Josephson array at offset charge 1/4 on the simple cubic lattice: moment bootstrap

On the infinite simple cubic lattice, each site has a phase θ and an integer charge n = −i∂/∂θ. A site has 6 neighbours. With ν = n − 1/4 and θ_ij = θ_i − θ_j,
H = ½ Σ ν_i² − ¼ Σ_⟨ij⟩ cos θ_ij.
Bound the ground-state energy per site, e.

Bounds and proved ranges are rounded outwards (lower ends down, upper ends up). Gaps come from the rounded bounds.

A first lower bound is an uncertainty relation. Let C + iS = ¼ Σ_j exp i(θ − θ_j) around a site, so that C² + S² ≤ 9/4. For A = ν − i(1/2)S, A†A ≥ 0 reads ν² ≥ ½C − ¼S². A site's energy is at least ½ν² − ½C ≥ (1/8)C² − ¼C − 9/32, so e ≥ −13/32. Using instead ν² ≥ 1/16 and C ≤ 3/2 gives −23/32.

Trial states give the upper bounds −0.2046 from a mean-field product with ⟨n⟩ = 0.24 and |⟨exp iθ⟩| = 0.76; −0.2083 from a product of clusters of 4 sites.

The bootstrap works with the moments of a large periodic lattice's ground state, which stays a ground state when averaged over the space group, complex conjugation and the global phase. Let 1 be a neighbour of site 0, with a prime for another such neighbour, and average over the choices. Products are Weyl-ordered. Then
e = ½⟨ν²⟩ − ¾⟨cos(θ₀ − θ₁)⟩.
Minimizing this under constraints that the ground state obeys gives a lower bound. For any operators O, the matrix ⟨O†O′⟩ is positive (positivity), and ⟨[H, O]⟩ = 0 (stationarity). As no O can lower the energy, the matrix G(O, O′) = ½⟨O†[H, O′] + O′†[H, O]⟩ is positive too (stability). For example,
⟨[H, ν₀ exp i(θ₀ − θ₁)]⟩ = −1/8 − (5/8)⟨cos(θ₁ − θ₁′)⟩ − ⟨ν₀ν₁ cos(θ₀ − θ₁)⟩ + ⟨ν₀² cos(θ₀ − θ₁)⟩ + (1/8)⟨cos(2θ₀ − 2θ₁)⟩ + (5/8)⟨cos(2θ₀ − θ₁ − θ₁′)⟩ = 0
G(exp(iθ), exp(iθ)) = 1/2 + ⟨ν⟩
G(exp(−iθ), exp(−iθ)) = 1/2 − ⟨ν⟩
G(exp i(θ₀ − θ₁), exp i(θ₀ − θ₁)) = 1

The first rung is positivity for the operators 1, ν₀, and ν_j and exp ±iθ_0j for the 6 neighbours j of site 0. Later rungs add stationarity and stability, which grow with the moments in use, and these groups of operators (not counting any that the first rung has):
phases (25 operators): exp iθ within two steps
far (78 operators): ν and exp iθ_ij on bonds with an end within one step
two-step (66 operators): exp iθ_ik for two-step paths ijk that contain site 0
doubles (102 operators): exp 2iθ_ij on bonds at site 0, and exp ±i(θ_ji + θ_jk) for paths ijk that contain site 0
kicks (76 operators): exp iθ_i times 1, ν_i, ν_j or exp iθ_ij, and adjoints, on the same bonds
currents (24 operators): ν_i exp ±iθ_ij there
integers: ⟨O†N(N − 1)O′⟩ is positive for phase factors O, as N = n₀ or n₀ + n_j is a whole number
Each dual certificate is checked in interval arithmetic. Its residual is controlled by a priori bounds from ⟨ν²⟩ ≤ 1.6, which holds because e is at most the energy of n = 0.

Each row keeps the earlier constraints. Where there was a choice, the first column shows the gap that each candidate would leave, and the best was taken. Gaps to −0.2083 are relative to the best trial state's gain over the state n = 0, which is 1/32 + 0.2083 ≈ 0.2396.
gap if added | added | moments | largest matrix | e ≥ | gap | seconds (other candidates excluded)
– | first rung | 14 | 20 | −0.3315 | 51% | 0.02
phases 51%, far 46%, two-step 37%, doubles 30%, kicks 24%, currents 24%, integers 51%, stationarity 51%, stability 51% | kicks | 48 | 38 | −0.2653 | 24% | 0.06
phases 24%, far 23%, two-step 23%, doubles 24%, currents 24%, integers 24%, stationarity 23%, stability 24% | two-step | 99 | 86 | −0.2640 | 23% | 0.2
phases 22%, far 22%, doubles 22%, currents 19%, integers 23%, stationarity 23%, stability 23% | currents | 131 | 110 | −0.2530 | 19% | 0.3
phases 19%, far 17%, doubles 15%, integers 17%, stationarity 18%, stability 19% | doubles | 333 | 212 | −0.2449 | 15% | 3
phases 15%, far 13%, integers 15%, stationarity 15%, stability 15% | far | 538 | 290 | −0.2402 | 13% | 6
phases 13%, integers 13%, stationarity 13%, stability 13% | stationarity | 538 | 290 | −0.2397 | 13% | 9
phases 13%, integers 13%, stability 13% | integers | 701 | 290 | −0.2394 | 13% | 8
phases 13%, stability 13% | phases | 701 | 290 | −0.2394 | 13% | 10
– | stability | 769 | 290 | −0.2394 | 13% | 10
The last rung has 35 stationarity equations. Its gap is 18% without currents, 15% without far, 14% without two-step, 14% without doubles and still 13% without any one of stationarity, integers, kicks, stability or phases.

Some optimal moments of the first and last rungs follow. They are uncertified, and quantities at an optimum use their unrounded values. Extremizing a moment on the last rung, with the energy held below the best trial state's, proves a range for it. A dash marks a first-rung moment that isn't in e, or a range that wasn't calculated.
moment | first rung | last rung | proved range
⟨ν⟩ | – | −0.01 | −0.13 to 0.15
⟨ν²⟩ | 0.28 | 0.42 | 0.34 to 0.56
⟨cos(θ₀ − θ₁)⟩ | 0.63 | 0.60 | 0.50 to 0.65
⟨ν₀ν₁⟩ | – | −0.052 | –
⟨cos(2θ₀ − 2θ₁)⟩ | – | 0.126 | –
The mean charge ⟨n⟩ = ⟨ν⟩ + 1/4 is strictly between 0 and 1, which excludes a Mott insulator of integer filling. In all, −0.2394 ≤ e ≤ −0.2083. Fitted to the last rung's moments, the operator A ≈ ν₀ + 0.011 − 0.24i Σ_j sin θ_0j + 0.035i Σ_j sin 2θ_0j has ⟨A†A⟩ = 0.0081 before rounding, against 0.42 for its first term alone, so its square is a nearly tight constraint.

With kicks, two-step, currents, doubles and far added, at other Josephson couplings:
factor | e ≥ | trial state's e | ⟨ν⟩
1/4 | −0.008 | 0.026 | −0.26 to 0.26
1/2 | −0.053 | −0.017 | −0.27 to 0.27
2 | −0.737 | −0.705 | −0.26 to 0.26
4 | −1.886 | −1.839 | −0.31 to 0.31